30 + 12 unequal charges on the sphere S² with the Coulomb repulsion 1/r

42 classical particles lie on the unit sphere in ℝ³: 30 of kind A with charge q = 1 and 12 of kind B with charge q = 10. A pair at chord distance r has the energy qq′ times 1/r. Enclose the lowest total energy E₀.

Bounds are rounded outwards (lower ones down, upper ones up). Unless stated otherwise, gaps come from the printed bounds.

With t = x·y = 1 − r²/2, two unit charges have f(t) = 1/(2 − 2t)^(1/2). The zonal polynomials of S² are P₁ = t, P₂ = (3t² − 1)/2, P₃ = (5t³ − 3t)/2, P₄ = (35t⁴ − 30t² + 3)/8, … By the addition theorem, Σ_ij z_i z_j P_k(t_ij) ≥ 0 for any weights z.

First take z = q. Then any h = Σ c_k P_k ≤ f with c₁, c₂, … ≥ 0 gives E₀ ≥ [22500c₀ − 1230h(1)]/2, as Σq = 150 and Σq² = 1230. That is the Delsarte–Yudin problem for M = 750/41 ≈ 18.293 equal particles. If their low multipoles vanished, a particle's partners would have Σ t^j = M⟨t^j⟩ − 1, with the uniform average ⟨t^j⟩, that is −1, 5.0976, −1, 2.6585, −1, 1.6132, … The best h of degree m touches f at the nodes t of their Gauss or Radau rule, with weights w, and proves 615 Σ w f. The table uses the unrounded t and w.
m | t (w) | f(t) | lower bound
1 | −0.058 (17.29) | 0.6875 | 7311
2 | −1 (4.27), 0.251 (13.02) | 0.5000, 0.8173 | 7858
3 | −0.610 (8.45), 0.470 (8.84) | 0.5573, 0.9713 | 8177
4 | −1 (1.84), −0.356 (8.54), 0.561 (6.91) | 0.5000, 0.6071, 1.067 | 8293
5 | −0.807 (4.36), −0.130 (7.28), 0.614 (5.65) | 0.5260, 0.6651, 1.139 | 8345
6 | −1 (0.8), −0.689 (4.62), −0.054 (6.56), 0.627 (5.32) | 0.5000, 0.5441, 0.6888, 1.157 | 8354

A single h touches f at the same t for all pairs, whatever their charges. Instead give pairs of the kinds a and b their own h_ab = c_ab + Σ G_k[a, b] P_k ≤ f. If the matrices G_k are positive semidefinite, each multipole term T_k = ½ Σ_ij q_i q_j G_k[a_i, a_j] P_k(t_ij) is nonnegative, and E is a constant plus Σ_pairs qq′(f − h_ab) + Σ T_k. A certificate of degree 4, checked in interval arithmetic, is
h_AA = 0.84823 + 0.6546 P₁ + 0.4519 P₂ + 0.3124 P₃ + 0.1667 P₄
h_AB = 0.85056 + 0.5972 P₁ + 0.3718 P₂ + 0.2055 P₃ + 0.0803 P₄
h_BB = 0.83828 + 0.5449 P₁ + 0.3059 P₂ + 0.1394 P₃ + 0.0401 P₄
The G_k pass an exact positivity test, with determinants 4.4×10⁻⁵, 9.7×10⁻⁷, 0.0013, 0.00024. The constant is qq′c_ab for each pair, less ½q² Σ_k G_k[a, a] for each particle:
E₀ ≥ 435 × 0.84823 + 3600 × 0.85056 + 6600 × 0.83828 − 15 × 1.5856 − 600 × 1.0303 = 8321.68005.

Semidefinite programs give the best certificates. The middle columns are the dual optimum's nearest shell with at least 0.05 partners, as t (partners), and are uncertified.
degree | A around A | A around B | B around B | lower bound | seconds
1 | 0.041 (29) | −0.02 (30) | −0.085 (11) | 7315 | 0.08
2 | 0.387 (23.53) | 0.304 (22.04) | 0.211 (8.37) | 7865 | 0.1
4 | 0.748 (16.14) | 0.632 (10.04) | 0.491 (4.9) | 8321.9 | 0.2
7 | 0.893 (7.77) | 0.733 (6.82) | 0.525 (4.29) | 8431.9 | 0.3
11 | 0.93 (2.05) | 0.783 (7.4) | 0.518 (3.32) | 8456.16 | 0.6
18 | 0.931 (1.45) | 0.797 (6.96) | 0.529 (2.47) | 8460.71 | 0.99
24 | 0.931 (1.45) | 0.797 (6.95) | 0.529 (2.47) | 8460.72 | 1.2

The best of 800 numerical descents (point group C1) has its nearest pairs in these ranges (up to four in a row).
pairs | t (partners) | energy of all such pairs
A around A | 0.95 to 0.86 (1.93), 0.78 to −0.99 (27.07) | 385.051
A around B | 0.82 to 0.78 (6.17), 0.69 to 0.46 (2.33), 0.38 to −0.53 (14.25), −0.61 to −0.93 (7.25) | 3141.883
B around B | 0.57 to 0.49 (2.67), 0.42 to 0.26 (2.33), −0.17 (0.17), −0.24 to −0.69 (4.83) | 4936.137
So 8460.72 ≤ E₀ ≤ 8463.08. Relative to the correlation energy (the 2172 saved over random positions), the gap is 5.0% with a single h of degree 6, and with matrices 53% at degree 1, 28% at 2, 6.5% at 4, 1.4% at 7, 0.32% at 11, 0.11% at 18 and 0.11% at 24.

From unrounded values, the last gap comes from f − h on AB pairs (18%), T₃ (8%), T₂ (8%), T₁₂ (7%) and other terms, each no larger (59% in all). In the degree-24 certificate, the top eigenvectors of G₁, G₂, …, times the charges, weight a B 8.4, 7.06, 5.57, 4.06, 2.6, 1.26, 0.1, −0.8 times as much as an A, against the charge ratio 10.